Three qubits on a triangle with XX coupling, and two modes with rotating-wave and bond coupling

With Pauli matrices X, Y, Z and untruncated oscillators a and b, in units of a's quantum,
H = 0.25(Z₁ + Z₂) + 0.5Z₃ + X₁X₂ + X₁X₃ + X₂X₃ + a†a + 1.5b†b + [(0.5(X₁ + X₂ + X₃) − 0.5i(Y₁ + Y₂ + Y₃))a† + h.c.] + 0.4(X₁X₂ − X₂X₃)(b + b†).
Bound the ground energy E from below, by sums of squares and by constraints on the ground state's moments.

Bounds are rounded outwards (lower ones down, upper ones up). Gaps and percentages come from the printed numbers, unless stated otherwise.

H is real and commutes with Z₁Z₂Z₃(−1)^(a†a). A Ritz state with up to 12 quanta gives E ≤ −2.89674235, which is S ≈ 1.15 below the uncoupled level at −1.746. Dropping the squares A†A with A = 0.5(X₁ + X₂ + X₃) − 0.5i(Y₁ + Y₂ + Y₃) + a and 1.5A†A with A = (4/15)(X₁X₂ − X₂X₃) + b leaves −257/150 − 0.25(Z₁ + Z₂) + 0.5(X₁X₂ − Y₁Y₂ − Y₁Y₃ + X₂X₃ − Y₂Y₃) + (107/150)X₁X₃, so E ≥ −3.7476, a gap of 0.74 S.

Any other squares A†A may be dropped too, if what remains acts on the qubits alone. Letting A combine a, a†, b, b† and qubit operators of the same symmetry gives −3.1239, closing 73% of that gap. Further terms in A, the best pair first, with the runners-up in brackets:
Z₂a and Z₂a†: −3.0387, 83% closed (in their place, the pair with Z₁Z₂Z₃a would reach about −3.0690 and that with Z₁a −3.0709).
X₃b and X₃b†: −2.9946, 88% closed (in their place, the pair with Z₂X₃b would reach about −2.9946 and that with iY₁Z₃b −2.9957).
Z₁X₂X₃a and Z₁X₂X₃a†: −2.9738, 91% closed (in their place, the pair with Z₁Z₂Z₃a would reach about −2.9740 and that with X₁Z₂b −2.9755).
iY₁X₂a and iY₁X₂a†: −2.9612, 92% closed (in their place, the pair with Z₂Z₃a would reach about −2.9626 and that with Z₁Z₂Z₃a −2.9632).
Z₁Z₂a and Z₁Z₂a†: −2.9439, 94% closed (in their place, the pair with X₁X₂a would reach about −2.9447 and that with Z₂Z₃a −2.9454).

Allowing every A that is linear in the oscillators is the same as minimizing ⟨H⟩ over moments of degree 2 with all ⟨A†A⟩ ≥ 0, and gives −2.9088. An eigenstate also has ⟨[H, O]⟩ = 0, which that optimum violates. Of the most violated cases, these four gain most, with shares from unrounded bounds:
[H, iY₁Z₂a] = −0.5Z₂ + 0.5iY₁X₂ + 0.5(Y₁Y₂ − Z₁Z₂) − 0.5iY₁Z₂X₃ − 0.5Y₁Z₂Y₃ + 0.5X₁Z₂a − iY₁Z₂a + 2(Y₁Y₂X₃a − Z₁Z₂X₃a) − i(Y₁X₂a² − Y₁X₂a†a) + Y₁Y₂a² + Y₁Y₂a†a − Z₁Z₂a² − Z₁Z₂a†a − 0.8(Y₁Y₂X₃ab + Y₁Y₂X₃b†a) has the mean 0.059. Imposed alone, it closes 4.0% of what is left.
[H, iZ₂Y₃a] = −0.5Z₂ + 0.5iX₂Y₃ + 0.5(Y₂Y₃ − Z₂Z₃) − 0.5iX₁Z₂Y₃ − 0.5Y₁Z₂Y₃ + Z₂X₃a − iZ₂Y₃a + 2(X₁Y₂Y₃a − X₁Z₂Z₃a) − i(X₂Y₃a² − X₂Y₃a†a) + Y₂Y₃a² + Y₂Y₃a†a − Z₂Z₃a² − Z₂Z₃a†a + 0.8(X₁Y₂Y₃ab + X₁Y₂Y₃b†a) has the mean 0.061. Imposed alone, it closes 3.9% of what is left.
[H, iX₁Y₂X₃a] = −0.5i(X₁Y₂ + Y₂X₃) − 0.5X₁X₃ − 0.5i(X₁Y₂Z₃ + Z₁Y₂X₃) − 0.5X₁Z₂X₃ − 2(X₁Z₂a + Z₂X₃a) + 0.5(X₁X₂X₃a − Y₁Y₂X₃a) − iX₁Y₂X₃a − X₁Y₂Y₃a + 0.8(X₁Z₂ab + X₁Z₂b†a − Z₂X₃ab − Z₂X₃b†a) + i(X₁Y₂Z₃a² − X₁Y₂Z₃a†a + Z₁Y₂X₃a² − Z₁Y₂X₃a†a) − X₁Z₂X₃a² − X₁Z₂X₃a†a has the mean −0.080. Imposed alone, it closes 3.6% of what is left.
[H, iY₁X₂X₃a] = −0.5i(Y₁X₂ + Y₁X₃) − 0.5X₂X₃ − 0.5i(Y₁X₂Z₃ + Y₁Z₂X₃) − 0.5Z₁X₂X₃ − 2(Z₁X₂a + Z₁X₃a) + 0.5(X₁X₂X₃a − Y₁Y₂X₃a) − iY₁X₂X₃a − Y₁X₂Y₃a − 0.8(Z₁X₃ab + Z₁X₃b†a) + i(Y₁X₂Z₃a² − Y₁X₂Z₃a†a + Y₁Z₂X₃a² − Y₁Z₂X₃a†a) − Z₁X₂X₃a² − Z₁X₂X₃a†a has the mean −0.069. Imposed alone, it closes 2.8% of what is left.
A ground state has ⟨O†[H, O]⟩ ≥ 0 as well, since O cannot lower its energy. The cases that limit the fourth moments are
O = a²: ⟨X₁a†²a + X₂a†²a + X₃a†²a − i(Y₁a†²a + Y₂a†²a + Y₃a†²a) + 2a†²a²⟩ ≤ 0.
O = ab: ⟨0.5(X₁a†b†b + X₂a†b†b + X₃a†b†b) − 0.5i(Y₁a†b†b + Y₂a†b†b + Y₃a†b†b) + 0.4(X₁X₂a†b†a − X₂X₃a†b†a) + 2.5a†b†ab⟩ ≤ 0.
O = b²: ⟨0.8(X₁X₂b†²b − X₂X₃b†²b) + 3b†²b²⟩ ≤ 0.

In the table O runs over the products whose commutator fits the degree, and ⟨Oᵢ†[H, Oⱼ]⟩ is a positive matrix.
constraints | moments | lower bound | gap/S | time
degree 2: squares | 251 | −2.9088 | 0.010 | 0.1 s
and [H, O] | 251 | −2.9022 | 0.0047 | 0.1 s
and O†[H, O] | 251 | −2.9019 | 0.0045 | 0.3 s
degree 4: squares alone | 1143 | −2.9088 | 0.010 | 5 s
and O†[H, O] for O = a², ab, b² | 1143 | −2.9051 | 0.0073 | 4 s
and [H, O] | 1143 | −2.8980 | 0.0011 | 5 s
and O†[H, O] | 1143 | −2.89674238* | 2.6e-8 | 50 s
*Proved, but the solver was too inaccurate to tell whether these constraints give more.
Squares of degree 4 alone gain nothing, as their quartic terms cannot cancel. The solver's residuals are bounded with the ground state's ‖aᵏψ‖ ≤ 3ᵏ and ‖bᵏψ‖ ≤ (8/15)ᵏ, which follow from taking those powers for O. Maximizing ⟨H⟩ under the last row's constraints gives E ≤ −2.886 with no trial state.

With ⟨H⟩ held below the Ritz bound, the sixth row encloses these moments of the equal mixture of ground states:
moment | first row's optimum (uncertified) | proved
⟨Z₁⟩ | −0.096 | [−0.108, −0.102]
⟨Z₂⟩ | −0.086 | [−0.097, −0.091]
⟨Z₃⟩ | −0.247 | [−0.266, −0.258]
⟨X₁X₂⟩ | −0.177 | [−0.181, −0.173]
⟨X₁X₃⟩ | −0.263 | [−0.276, −0.266]
⟨X₂X₃⟩ | −0.202 | [−0.195, −0.187]
⟨X₁a⟩ | −0.065 | [−0.056, −0.049]
⟨iY₁a⟩ | −1.172 | [−1.16, −1.13]
⟨X₂a⟩ | −0.090 | [−0.094, −0.086]